16 strictly correlated electrons in a Gaussian dot with a Gaussian core

In the continuous plane, 16 electrons have a density ρ that is the sum of a part ∝ exp(−r²), holding 8, and a part ∝ exp(−r²/25), holding 8. Pairs at distance d repel with w = 1/d. V is the least mean repulsion of any plan, a joint distribution of the 16 positions with density ρ.

Bounds on V and on integrals are rounded outwards (lower ones down, upper ones up), and percentages come from the printed numbers. The tangent's constant term is rounded down.

For a closed-form bound, project each position stereographically to a unit vector X in three dimensions, with r = 1 on the equator. Then 1/d = cc′/|X − X′| for c² = 2/(1 + r²). By its tangent in |X − X′|² near 1.45², 1/|X − X′| is at least 0.7064 + 0.328 X·X′. The pair sums are squares of Σc and ΣcX less self-terms, and a mean square is at least the squared mean. With ∫ρc ≥ 11.81, ∫ρc² ≤ 11.33 and |∫ρcX| ≥ 0.42, this gives V ≥ ½[0.7064(11.81² − 11.33) + 0.328(0.42² − 11.33)] ≥ 43.4.

Upper bounds. The mean number N(r) within r is 1, 2, … at r = 0.357, 0.523, 0.665, 0.802, 0.944, 1.10, 1.29, 1.55, 1.98, 2.69, 3.43, 4.16, 4.95, 5.89, 7.21. Cut ρ into 1600 thin annuli of equal weight, deal them into 100 equally likely configurations, optimize each one's angles and rotate it at random. Placing electrons at N(r) = t, 1 + t, 2 + t, … for 0 < t < 1 gives V ≤ 48.8067, the zigzag t, 2 − t, 2 + t, 4 − t, 4 + t, … gives 48.6639, and annealing the deal gives 48.6144 (8 s).

Lower bounds. Suppose w ≥ g = u(r) + u(r′) + Σ_{l≤L} K_l(r, r′) cos lθ at all radii and mutual angles θ, where each kernel K_l is positive semidefinite. Summed over all pairs and self-pairs, its term is a sum of squared multipole moments, which average at least those of ρ (zero for l > 0). So V ≥ 15∫ρu + ½∬ρρK₀ − ½Σ∫ρK_l(r, r). A semidefinite program finds g in 20 radial splines, and interval arithmetic checks it everywhere, lowering it slightly where needed. Gaps to the best plan are relative to its repulsion:
L | unknowns | V ≥ | gap | time | g at r = r′ = 1.5
0 | 210 | 37.0204 | 24% | 5 s | 0.333
1 | 420 | 45.3888 | 6.6% | 8 s | 0.468 + 0.190 cos θ
2 | 630 | 47.7660 | 1.7% | 9 s | 0.539 + 0.281 cos θ + 0.075 cos 2θ
3 | 840 | 48.4511 | 0.34% | 10 s | 0.577 + 0.333 cos θ + 0.112 cos 2θ + 0.027 cos 3θ
4 | 1050 | 48.5838 | 0.063% | 13 s | 0.596 + 0.364 cos θ + 0.135 cos 2θ + 0.043 cos 3θ + 0.008 cos 4θ
6 | 1470 | 48.5885 | 0.053% | 17 s | 0.599 + 0.369 cos θ + 0.140 cos 2θ + 0.047 cos 3θ + 0.012 cos 4θ + 0.002 cos 5θ
Terms of g under 0.0005 in size are left out.

So 48.5885 ≤ V ≤ 48.6144. What follows is uncertified.

The bound's derivative approximates the Kantorovich potential v = δV/δρ; a trap −v would balance the repulsion. The last three columns are averages over the best plan, for an electron at r and for the count within r:
r | N(r) | ρ | v − v(9.6) | r² × outward force | distance to nearest neighbour | count's variance
0.16 | 0.21 | 2.6 | 10.5 | 0.04 | 0.68 | 0.2
0.27 | 0.59 | 2.5 | 10.3 | 0.18 | 0.68 | 0.2
0.56 | 2.25 | 2.0 | 9.33 | 1.29 | 0.69 | 0.5
0.79 | 3.91 | 1.5 | 8.31 | 2.87 | 0.73 | 0.5
1 | 5.37 | 1.0 | 7.37 | 4.32 | 0.80 | 0.5
1.3 | 7.05 | 0.57 | 6.18 | 6.02 | 0.94 | 0.6
1.9 | 8.86 | 0.16 | 4.48 | 8.05 | 1.3 | 0.2
3 | 10.42 | 0.071 | 2.76 | 9.86 | 2.2 | 0.4
4.2 | 12.05 | 0.050 | 1.75 | 11.56 | 3.1 | 0.5
5.6 | 13.72 | 0.029 | 1.02 | 12.84 | 4.2 | 0.2
8 | 15.38 | 0.0079 | 0.300 | 14.03 | 6.3 | 0.4
9.6 | 15.80 | 0.0026 | 0 | 14.58 | 6.9 | 0.2

How closely the rounded series for g follow w at r = r′ = 1.5 (rounded and not yet lowered, they can slightly exceed it):
θ | w | L = 1 | L = 2 | L = 4 | L = 6
15° | 2.554 | 0.652 | 0.875 | 1.099 | 1.116
30° | 1.288 | 0.633 | 0.820 | 0.975 | 0.981
45° | 0.871 | 0.602 | 0.738 | 0.815 | 0.813
60° | 0.667 | 0.563 | 0.642 | 0.664 | 0.662
75° | 0.548 | 0.517 | 0.547 | 0.547 | 0.548
90° | 0.471 | 0.468 | 0.464 | 0.469 | 0.471
105° | 0.420 | 0.419 | 0.401 | 0.419 | 0.420
120° | 0.385 | 0.373 | 0.361 | 0.386 | 0.385
150° | 0.345 | 0.303 | 0.333 | 0.344 | 0.345
180° | 0.333 | 0.278 | 0.333 | 0.332 | 0.333

Each program's dual is a relaxed pair distribution. In any plan 16 + 2⟨Σ_{i<j} cos lθ⟩ is a mean square, but these distributions need to keep it nonnegative only for l ≤ L:
l | L = 1 | L = 2 | L = 4 | L = 6 | plan
1 | 0.4 | 0.1 | 0.4 | 0.4 | 0.3
2 | −211 | 2.0 | 0.5 | 0.5 | 0.7
3 | 57 | −182 | 4 | 3 | 2.2
4 | 219 | 83 | 3 | 3 | 2.8
5 | −45 | 20 | −41 | 8 | 10
6 | −153 | 159 | 88 | 84 | 65